Bazley's bounds for two particles in a two-dimensional trap, with Rydberg-dressed repulsion

Two particles in ℝ² have H = ½(p₁² + p₂² + r₁² + r₂²) + V in oscillator units, with V = 100/(64 + r⁶) at distance r. E is the lowest level with relative angular momentum 1 (as for polarized fermions) and an unexcited centre of mass.

Bounds are rounded outwards (lower ones down, upper ones up). Gaps come from the printed numbers.

Write the state as f(r) times the free r exp(−r²/4). On f, H = 3 + K + V, and means ⟨…⟩ have the weight r³ exp(−r²/2). Here Krᵏ = k rᵏ − k(k + 2) rᵏ⁻², so Kr² = −8 + 2r². ⟨Krᵏ⟩ = 0 gives ⟨r²⟩ = 4, ⟨r⁴⟩ = 24, ⟨r⁶⟩ = 192, ⟨r⁸⟩ = 1920 and ⟨r¹⁰⟩ = 23040.

K has eigenfunctions f₀ = 1 and f₁ = 1 − (1/4)r², at 0 and 2, and ⟨f₁²⟩ = ⟨1 − (1/2)r² + (1/16)r⁴⟩ = 1 − 2 + 3/2 = 1/2. If P projects on the first n, Schwarz's inequality gives Bazley's V ≥ P(PV⁻¹P)⁻¹P. K plus this smaller operator is an n × n matrix with all other levels untouched, so its levels are lower bounds. V⁻¹ = (64 + r⁶)/100 needs
⟨f₀|64 + r⁶|f₀⟩ = ⟨64 + r⁶⟩ = 64 + 192 = 256
⟨f₀|64 + r⁶|f₁⟩ = ⟨64 − 16r² + r⁶ − (1/4)r⁸⟩ = 64 − 64 + 192 − 480 = −288
⟨f₁|64 + r⁶|f₁⟩ = ⟨64 − 32r² + 4r⁴ + r⁶ − (1/2)r⁸ + (1/16)r¹⁰⟩ = 704.
Normalized, V⁻¹ ≈ [[2.560, −4.073], [−4.073, 14.08]], which is inverted before rounding.
n = 1 gives the level 100/256 ≈ 0.391 < 2, so E − 3 ≥ 0.390.
For n = 2, inverting and adding K gives [[0.7237, 0.2093], [0.2093, 2.1316]], with lowest eigenvalue 1.42765 − √(0.70395² + 0.2093²) ≈ 0.693 < 4, so E − 3 ≥ 0.693.

Rayleigh–Ritz in the same functions gives upper bounds. Here are the bounds on E − 3, with gaps relative to V's shift of this level, about 0.793.
n | lower | upper | gap
1 | 0.390 | 0.918 | 67%
2 | 0.693 | 0.796 | 13%
4 | 0.782 | 0.794 | 1.5%
8 | 0.7903 | 0.7930 | 0.34%
16 | 0.79276 | 0.79290 | 0.018%
32 | 0.79289846 | 0.79289932 | 0.00011%
Inner projections and Rayleigh–Ritz on 24 powers of r, odd ones included (0.28 s), give 0.79289913 ≤ E − 3 ≤ 0.79289932. Altogether 3.79289913 ≤ E ≤ 3.79289932.